Ground-state phase diagram of the Ising model on the square lattice

The infinite square lattice consists of the integer points (x, y), with metric R² = x² + y². Each site has a spin σ = ±1, and H = Σ J σᵢσⱼ − Σ h σᵢ, counting each pair once, with couplings labelled by symmetry class.

class | R² | example | pairs per site
1 | 1 | (0,0) to (1,0) | 2
2 | 2 | (0,0) to (1,1) | 2

Bound the ground-state energy per site, E₀, for all real J₁, J₂ and h.

With spatial averages M = ⟨σ⟩ and C = ⟨σᵢσⱼ⟩, the energy per site is E = −hM + 2J₁C₁ + 2J₂C₂. An inequality that holds in every state of a small cluster can be averaged over all the cluster's symmetry images. That makes it a linear constraint on these moments in any configuration, periodic or not. Below, a, b, c, … are the values on a cluster's sites, in order, and brackets give the classes of their pairs. A star marks the image under reversal of all spins.

On the pair a (0,0), b (1,1) [in class 2], L₁ = ⟨(1−a)(1−b)⟩ = 1 − 2M + C₂ ≥ 0.
On (0,0), (1,0) [in class 1], L₂ = ⟨(1−a)(1−b)⟩ = 1 − 2M + C₁ ≥ 0.
On the right triangle a (0,0), b (1,0), c (0,1) [ab, ac in class 1; bc in 2], ⟨(b+c−a)²⟩ = 3 − 4C₁ + 2C₂ ≥ 1, as the sum is odd, so L₃ = 1 − 2C₁ + C₂ ≥ 0.
On the square a (0,0), b (1,0), c (0,1), d (1,1) [ab, ac, bd, cd in 1; ad, bc in 2], ⟨(a+b+c+d−1)²⟩ = 5 − 8M + 8C₁ + 4C₂ ≥ 1, so L₄ = 1 − 2M + 2C₁ + C₂ ≥ 0.

These and their starred images, with the obvious 1 − C₂ ≥ 0, enclose a polytope with 6 vertices, listed here up to reversal. As E is linear, its least value at a vertex bounds E₀ from below.

vertex | k with Lₖ = 0 | M | C₁ | C₂ | E
I | 1, 2, 3 | 1 | 1 | 1 | 2J₁ + 2J₂ − h
II | 1, 1*, 3, 4, 4* | 0 | 0 | −1 | −2J₂
III | 2, 2*, 4, 4* | 0 | −1 | 1 | 2J₂ − 2J₁
IV | 1, 2, 4 | 1/2 | 0 | 0 | −h/2

Periodic structures realize these:
I: σ = +1 everywhere.
II: σ = −1 only where y ≡ 0 mod 2 (2-site cell).
III: σ = −1 only where x + y ≡ 0 mod 2 (2-site √2×√2 cell).
IV: σ = −1 only at (0,0), with periods (2,0), (0,2) (4-site 2×2 cell).

As all 6 are realized, the bound is always exact. A realized vertex is a ground state wherever no adjacent vertex (in brackets) is lower:
I: h ≥ 0 (I*), h ≥ 2J₁ + 4J₂ (II), h ≥ 4J₁ (III), h ≥ 4J₁ + 4J₂ (IV).
II: 2J₁ + 4J₂ ≥ h (I), 2J₁ + 4J₂ + h ≥ 0 (I*), 2J₂ ≥ J₁ (III), 4J₂ ≥ h (IV), 4J₂ + h ≥ 0 (IV*).
III: 4J₁ ≥ h (I), 4J₁ + h ≥ 0 (I*), J₁ ≥ 2J₂ (II), 4J₁ ≥ 4J₂ + h (IV), 4J₁ + h ≥ 4J₂ (IV*).
IV: 4J₁ + 4J₂ ≥ h (I), h ≥ 4J₂ (II), 4J₂ + h ≥ 4J₁ (III).

The last table starts from the box in which each moment has its own range, and admits the Lₖ by cluster size. It counts the region's vertices and those that a structure realizes. The searches whose results were kept took under 0.01 s, with candidate clusters and inequalities already listed.

inequalities | vertices | realized | relative volume
none | 8 | 2 | 4.80
up to 2 sites | 5 | 3 | 1.60
up to 3 sites | 5 | 4 | 1.20
up to 4 sites | 6 | 6 | 1.00